Bound states of a network with five attractive vertices and two leads

The wires are BC, CD, CE, DH, FG of length 1; AB, EF, GH of length 2. Half-infinite leads start at B and H. A continuous ψ has the energy ∫ψ′² + Σαψ(vertex)², with α = −2 at G and H; α = −1 at A, D and E; α = 0 at B; α = 1 at C and F. Count the levels λ = −κ² below the continuum, and bound them.

Bounds on λ and κ are rounded outwards (lower ones down, upper ones up), and for the supersolution κ coth κℓ is rounded down and κ/sinh κℓ up. Percentages and factors come from the printed bounds, and are rounded up.

For given vertex values, named after the vertices, the least energy is approached with ψ linear on the wires and nearly constant on the leads:

−A²/2 + 3B²/2 + 4C² + D² + E²/2 + 5F²/2 − G²/2 − H²/2 − AB − 2BC − 2CD − 2CE − 2DH − EF − 2FG − GH
= −(1/2)(A + B)² + 2(B − C/2)² + (7/2)(C − 2D/7 − 2E/7)² + (5/7)(D − 2E/5 − 7H/5)² + (1/10)(E − 5F − 4H)² − (1/2)(G + 2F + H)² + 2(F − H/2)² − (7/2)H².

With three negative squares, there are exactly three negative levels.

Cutting every wire at its midpoint lowers all levels, and forcing ψ = 0 at a vertex's neighbours raises the lowest. Either way, each attractive vertex is left at the centre of a star, whose κ solves one equation.

vertex | cut star | pinned star
A | κ[tanh(κ)] = 1, κ ≤ 1.2 | κ[coth(2κ)] = 1, κ ≥ 0.957
D | κ[2 tanh(κ/2)] = 1, κ ≤ 1.044 | unbound: Σ1/ℓ = 2 ≥ 1
E | κ[tanh(κ/2) + tanh(κ)] = 1, κ ≤ 0.888 | unbound: Σ1/ℓ = 3/2 ≥ 1
G | κ[tanh(κ/2) + tanh(κ)] = 2, κ ≤ 1.362 | κ[coth(κ) + coth(2κ)] = 2, κ ≥ 0.742
H | κ[1 + tanh(κ/2) + tanh(κ)] = 2, κ ≤ 0.926 | κ[1 + coth(κ) + coth(2κ)] = 2, κ ≥ 0.368

So −1.86 ≤ λ₁ ≤ −0.915.

For given vertex values, the least energy plus κ²∫ψ² is a quadratic form. Its matrix Q has the diagonal α + κ×(leads) + Σκ coth κℓ and the off-diagonals −κ/sinh κℓ. At κ = 0.99, (κ coth κℓ, κ/sinh κℓ) is (1.307, 0.854) for ℓ = 1; (1.028, 0.279) for ℓ = 2. Rounded down and applied to (120, 12, 7, 18, 9, 19, 71, 27), Q gives

A: 0.028×120 − 0.279×12 = 0.012
B: 3.325×12 − 0.279×120 − 0.854×7 = 0.442
C: 4.921×7 − 0.854×(12 + 18 + 9) = 1.141
D: 1.614×18 − 0.854×(7 + 27) = 0.016
E: 1.335×9 − 0.854×7 − 0.279×19 = 0.736
F: 3.335×19 − 0.279×9 − 0.854×71 = 0.22
G: 0.335×71 − 0.854×19 − 0.279×27 = 0.026
H: 1.325×27 − 0.854×18 − 0.279×71 = 0.594

Such a positive vector with no negative row (a supersolution) makes Q positive semidefinite, so λ₁ ≥ −0.9801. In general Q has one negative pivot for each level below −κ². Take the pivots from A to H.

At κ = 0.988 they are 0.027, 0.401, 3.10, 1.38, 1.06, 3.26, 0.109, 0.00088, and at 0.987 the negative one is H's −0.095, so −0.9762 ≤ λ₁ ≤ −0.9741.
At κ = 0.983 they are 0.022, −0.225, 8.17, 1.52, 1.23, 3.26, 0.101, 0.027, and at 0.982 the negative ones are B's −0.38 and H's −0.0034, so −0.9663 ≤ λ₂ ≤ −0.9643.
At κ = 0.632 they are −0.258, 3.09, 4.11, 1.05, 0.614, 2.63, −0.463, 0.0018, and at 0.631 the negative ones are A's −0.26, G's −0.46 and H's −0.0021, so −0.3995 ≤ λ₃ ≤ −0.3981.

Against those upper bounds, κ² of the deepest cut stars overstates the binding energies by at most 91%, 50% and a factor of 2.8, and the supersolution, with κ set just above the numerical ground state's, overstates the first by at most 0.62%.

With R the inverse of the zero-energy form's matrix, changing one α by −1/Rᵥᵥ makes that form singular, and a level passes through zero.

vertex | α | Rᵥᵥ | the count becomes
A | −1 | −8/7 | 2 for α ≥ −1/8 ≈ −0.125
B | 0 | 6/7 | 4 for α < −7/6 ≈ −1.17
C | 1 | 10/7 | 4 for α < 3/10 ≈ 0.300
D | −1 | 3/7 | 4 for α < −10/3
E | −1 | 73/7 | 4 for α < −80/73 ≈ −1.10
F | 1 | 3/7 | 4 for α < −4/3
G | −2 | −8/7 | 2 for α ≥ −9/8 ≈ −1.13
H | −2 | −2/7 | 2 for α ≥ 3/2